Testing whether energies add for a quadratic-plus-sextic potential on the line

(a) A particle on the line has H = −d²/dx² + V with V = x⁶ − x² (ħ²/2m = 1). E₀ is its lowest energy among odd states. Writing ψ = xf(|x|) makes f a radial function in 3 dimensions, with ∇²f = f″ + 2f′/x and weight x². Below, x stands for |x|. Let e₁ and e₂ be the corresponding energies with V replaced by V₁ = x⁶/2 − x² and by V₂ = x⁶/2. Prove or refute the claim E₀ ≥ e₁ + e₂.
(b) As in (a), with V = x⁶ − 2x² and V₁ = x⁶/2 − 2x².
(c) As in (a), with V = x⁶ − 4x² and V₁ = x⁶/2 − 4x².

Bounds are rounded outwards (lower ones down, upper ones up). Percentages and bounds on e₁ + e₂ come from the rounded numbers as printed.

(a) Adding the two Hamiltonians counts the kinetic energy twice, so the claim is not automatic. For real W(x), integrating ‖f′ + Wf‖² by parts gives H = A†A + U, with A = d/dx + W and U = V + div W − W², where div W = W′ + 2W/x (it is enough to treat f that vanish near x = 0). As A†A ≥ 0, H ≥ inf U, and a number lies under U if the difference can be written with no negative term.

For V₁. With W = bx³ + ax, U = (1/2 − b²)x⁶ − 2abx⁴ + (−a² + 5b − 1)x² + 3a, and inf U is largest near a = 0.869 and b = 0.480. For W = x³/2 + 7x/8,
  div W = 5x²/2 + 21/8 and W² = x⁶/4 + 7x⁴/8 + 49x²/64
  U = x⁶/4 − 7x⁴/8 + 47x²/64 + 21/8
  U − 51/20 = x⁶/4 − 7x⁴/8 + 47x²/64 + 3/40 = (x² − 9/5)²(x²/4 + 5/216) + x⁴/540 + 37x²/4800 ≥ 0
so e₁ ≥ 51/20 = 2.55.

For V₂. With W = ax, U = x⁶/2 − a²x² + 3a, and inf U is largest near a = 1.35. For W = 3x/2,
  div W = 9/2 and W² = 9x²/4
  U = x⁶/2 − 9x²/4 + 9/2
  U − 13/5 = x⁶/2 − 9x²/4 + 19/10 = (1/2)x²(x² − 1)² + (x² − 11/8)² + 3/320 ≥ 0
so e₂ ≥ 13/5 = 2.6.

For V. The state f = e^(−ax²/2) has ⟨xⁿ⁺²⟩/⟨xⁿ⟩ = (n + 3)/(2a), and kinetic energy 3a/2. So ⟨H⟩ = 3a/2 + 105/(8a³) − 3/(2a), which has a minimum near a = 2.16, and a = 2 gives E₀ ≤ 3 + 105/64 − 3/4 = 249/64 < 3.90.

So E₀ ≤ 3.90 < 5.15 ≤ e₁ + e₂, and the claim is false. Numerically (uncertified) e₁ ≈ 2.751, e₂ ≈ 3.648 and E₀ ≈ 3.595, so the sum is off by 70% of the height above the bottom of the well (3.98).

(b) For V₁. With W = bx³ + ax, U = (1/2 − b²)x⁶ − 2abx⁴ + (−a² + 5b − 2)x² + 3a, and inf U is largest near a = 0.546 and b = 0.563. For W = 9x³/16 + 9x/16,
  div W = 45x²/16 + 27/16 and W² = 81x⁶/256 + 81x⁴/128 + 81x²/256
  U = 47x⁶/256 − 81x⁴/128 + 127x²/256 + 27/16
  U − 8/5 = 47x⁶/256 − 81x⁴/128 + 127x²/256 + 7/80 = (x² − 9/5)²(47x²/256 + 59/2240) + (1/560)(x² − 11/10)² ≥ 0
so e₁ ≥ 8/5 = 1.6.

For V₂. With W = ax, U = x⁶/2 − a²x² + 3a, and inf U is largest near a = 1.35. For W = 4x/3,
  div W = 4 and W² = 16x²/9
  U = x⁶/2 − 16x²/9 + 4
  U − 27/10 = x⁶/2 − 16x²/9 + 13/10 = (1/2)x²(x² − 1)² + (x² − 41/36)² + 19/6480 ≥ 0
so e₂ ≥ 27/10 = 2.7.

For V. The state f = e^(−ax²/2) has ⟨xⁿ⁺²⟩/⟨xⁿ⟩ = (n + 3)/(2a), and kinetic energy 3a/2. So ⟨H⟩ = 3a/2 + 105/(8a³) − 3/a, which has a minimum near a = 2.05, and a = 2 gives E₀ ≤ 3 + 105/64 − 3/2 = 201/64 < 3.15.

So E₀ ≤ 3.15 < 4.30 ≤ e₁ + e₂, and the claim is false. Numerically (uncertified) e₁ ≈ 1.756, e₂ ≈ 3.648 and E₀ ≈ 2.796, so the sum is off by 67% of the height above the bottom of the well (3.88).

(c) For V₁. With W = ax³, U = (1/2 − a²)x⁶ + (5a − 4)x², and inf U is largest near a = 0.663. For W = 2x³/3,
  div W = 10x²/3 and W² = 4x⁶/9
  U = x⁶/18 − 2x²/3
  U + 8/9 = x⁶/18 − 2x²/3 + 8/9 = (x² − 2)²(x²/18 + 2/9) ≥ 0
so e₁ ≥ −8/9 > −0.89.

For V₂. With W = bx³ + ax, U = (1/2 − b²)x⁶ − 2abx⁴ + (5b − a²)x² + 3a, and inf U is largest near a = 1.17 and b = 0.408. For W = 2x³/5 + 6x/5,
  div W = 2x² + 18/5 and W² = 4x⁶/25 + 24x⁴/25 + 36x²/25
  U = 17x⁶/50 − 24x⁴/25 + 14x²/25 + 18/5
  U − 17/5 = 17x⁶/50 − 24x⁴/25 + 14x²/25 + 1/5 = (17/50)x²(x² − 8/5)² + (16/125)(x² − 5/4)² + 6x²/625 ≥ 0
so e₂ ≥ 17/5 = 3.4.

For V. The state f = e^(−ax²/2) has ⟨xⁿ⁺²⟩/⟨xⁿ⟩ = (n + 3)/(2a), and kinetic energy 3a/2. So ⟨H⟩ = 3a/2 + 105/(8a³) − 6/a, which has a minimum near a = 1.87, and a = 2 gives E₀ ≤ 3 + 105/64 − 3 = 105/64 < 1.65.

So E₀ ≤ 1.65 < 2.51 ≤ e₁ + e₂, and the claim is false. Numerically (uncertified) e₁ ≈ −0.593, e₂ ≈ 3.648 and E₀ ≈ 1.006, so the sum is off by 50% of the height above the bottom of the well (4.09).